Error bounds on the spin population of Cr in sextet CrF

CrF has a bond of 1.79 Å, with z pointing from Cr to F. Ĥ is the Coulomb Hamiltonian of 13 electrons (20 more are frozen) in 10 orbitals: 7σ² 8σ² 3π⁴ 9σ¹ 4π² 1δ² of Hartree–Fock (ROHF) in def2-TZVP, and the virtual combination closest to the MINAO space. Its rounded integrals define a finite-basis problem, not the continuum one. Energies are in mEh, with totals counted from E(ROHF) = −1142.859 Eh. The spin-averaged Fock levels are 7σ −1454 (95% on F), 8σ −579 (94% on F), 3π −555 (98% on F), 9σ −111 (98% on Cr), 4π −104 (98% on Cr), 1δ −94 (100% on Cr) and 10σ 273 (93% on Cr). Percentages are uncertified weights of orbitals on atoms and, below, of vectors in excitations i → a of the ROHF determinant (only the largest are listed).

ψ is the lowest of 522 ⁶A₁ states (in C₂v), and A is the spin population of Cr, n↑ − n↓ on that atom for the largest S_z. Operators are projected on these states. Atomic orbitals are the valence MINAO functions, projected on the active orbitals and Löwdin-orthogonalized. Enclose ⟨A⟩ in ψ from the means E, a and standard deviations σ, Δ of Ĥ, A in trial states φ: configuration interaction truncated by excitation rank. A sharp floor under the second level may be used. Bounds are rounded outwards. Widths are taken from the printed bounds; other table entries, intermediate steps and diagnostics use unrounded values.

As an exception, ratios quoted in the text come from the printed numbers. Bounds on sin θ are rounded up, and the worst-case cos θ down.

The one-electron matrix of n↑ has the rounded eigenvalues 0 (×4), 1 (×6). Filling the unrounded ones from either end with 9 up spins and 4 down spins gives A₋ = 1 ≤ A ≤ A₊ = 6. Shell by shell, ROHF gives 0.983 (9σ) + 2×0.982 (4π) + 2×1.000 (1δ) ≈ 4.95. The determinant's Δ² = 0.385² is 44% 8σ → 10σ, 24% 3π → 4π and 21% 7σ → 10σ, and its σ² = 74.2² is 36% 8σ² → 10σ², 26% 8σ 3π → 4π 10σ and 13% 7σ 8σ → 10σ². The second ⁶A₁ level (99.8% 1δ → 10σ), rounded down, is β = 88. A verified Cholesky factorization of Ĥ − β plus a rank-one term proves that only ψ lies below it (this step needs the whole matrix, and is not timed below).

Write ψ = φ cos θ + χ sin θ, with χ ⊥ φ. Any admixture of levels above β adds to the spread of φ's energy, so (Temple, Eckart) tan θ ≤ σ/(β − E), which for CIS is 73.29/(88 + 0.7): at worst, sin θ = 0.637 and cos θ = 0.7708. If B ⪰ 0 has mean b in φ, Cauchy–Schwarz gives ⟨B⟩ ≥ ⟨ψ|B|φ⟩²/b ≥ (b cos θ − Δ sin θ)²/b for a positive bracket (Weinhold). Here a = 4.967 and Δ = 0.3801. For B = A − 1 the bracket is 3.967×0.7708 − 0.3801×0.637 = 2.816, so ⟨A⟩ ≥ 1 + 2.816²/3.967 ≈ 2.99. For B = 6 − A the bracket is 1.033×0.7708 − 0.3801×0.637 = 0.554, so ⟨A⟩ ≤ 6 − 0.554²/1.033 ≈ 5.71.

The same steps for each trial state, with the milliseconds taken to find it, give:
φ | dimension | ms | E | σ | a | Δ | sin θ ≤ | lower | upper
ROHF | 1 | <0.1 | 0.0 | 74.2 | 4.946 | 0.385 | 0.645 | 2.94 | 5.71
CIS | 21 | 0.4 | −0.7 | 73.3 | 4.967 | 0.380 | 0.637 | 2.99 | 5.71
CISD | 119 | 1 | −3.7 | 18.9 | 4.967 | 0.403 | 0.203 | 4.64 | 5.17
CISDT | 349 | 12 | −3.8 | 1.37 | 4.967 | 0.404 | 0.0150 | 4.953 | 4.980
CISDTQ | 502 | 22 | −3.8 | 0.00506 | 4.966929 | 0.404 | 5.51×10⁻⁵ | 4.966884 | 4.966974

The ROHF value, 4.9464525, is first excluded by CISDT, and CISDTQ proves that correlation in this space raises ⟨A⟩ by 0.020431 to 0.020522. The width at CISDTQ is 0.44% of 0.0204, the distance from ROHF's 4.9465 to the uncertified true 4.9669.

Diagonalization (uncertified) gives E₀ = −3.81 and ⟨A⟩ = 4.9669286, and locates the slack. For some of the trial states, the table compares the bound on sin θ that an exact E₀ would allow with the true value, and then shows what the error χ is made of and how much it changes ⟨A⟩:
φ | E − E₀ | Eckart's √((E − E₀)/(β − E₀)) | true sin θ | χ | unsigned cosine of χ and (A − a)φ | linear term, sin 2θ ⟨χ, Aφ⟩ | ⟨A⟩ − a
CIS | 3.1 | 0.19 | 0.049 | 79% doubles | 0.0026 | −9.8×10⁻⁵ | −0.00051
CISD | 0.099 | 0.033 | 0.0057 | 89% triples | 0.0046 | −2.1×10⁻⁵ | −5.6×10⁻⁵
CISDT | 0.00030 | 0.0018 | 0.00022 | 95% quadruples | 0.0042 | 7.6×10⁻⁷ | 6.5×10⁻⁷

At CISD, the bound on sin θ is 36 times the truth: it allows for an error only 91.8 above E₀, while the root-mean-square excitation is 3350. For CISD, (A − a)φ is 99% singles and χ mainly triples, and taking the two as parallel overstates the linear term 220-fold.

With CISDTQ's sin θ ≤ 5.51×10⁻⁵, other observables are bounded too:
observable | range | ROHF | a | Δ | lower | upper
occupation of 10σ, the number of electrons in that orbital | [0, 2] | 0 | 0.005354 | 0.0874 | 0.005344 | 0.005364
kinetic energy, ½Σp² over the 13 active electrons (in Eh) | [45.7, 63.3] | 49.2181 | 49.23508 | 1.23 | 49.23494 | 49.23522

Varying Cr–F, with new orbitals, CISDTQ gives:
Cr–F | β − E | σ | sin θ ≤ | range | a | Δ | lower | upper
1.60 Å | 130 | 0.0284 | 0.000220 | [1, 6] | 4.94620 | 0.484 | 4.94598 | 4.94642
1.79 Å | 92 | 0.00506 | 5.51×10⁻⁵ | [1, 6] | 4.966929 | 0.404 | 4.966884 | 4.966974
2.00 Å | 65 | 0.00111 | 1.70×10⁻⁵ | [1, 6] | 4.974855 | 0.343 | 4.974843 | 4.974867
2.10 Å | 57 | 0.000753 | 1.33×10⁻⁵ | [1, 6] | 4.975893 | 0.321 | 4.975884 | 4.975902

So ⟨A⟩ rises at each step from 1.60 Å to 2.10 Å.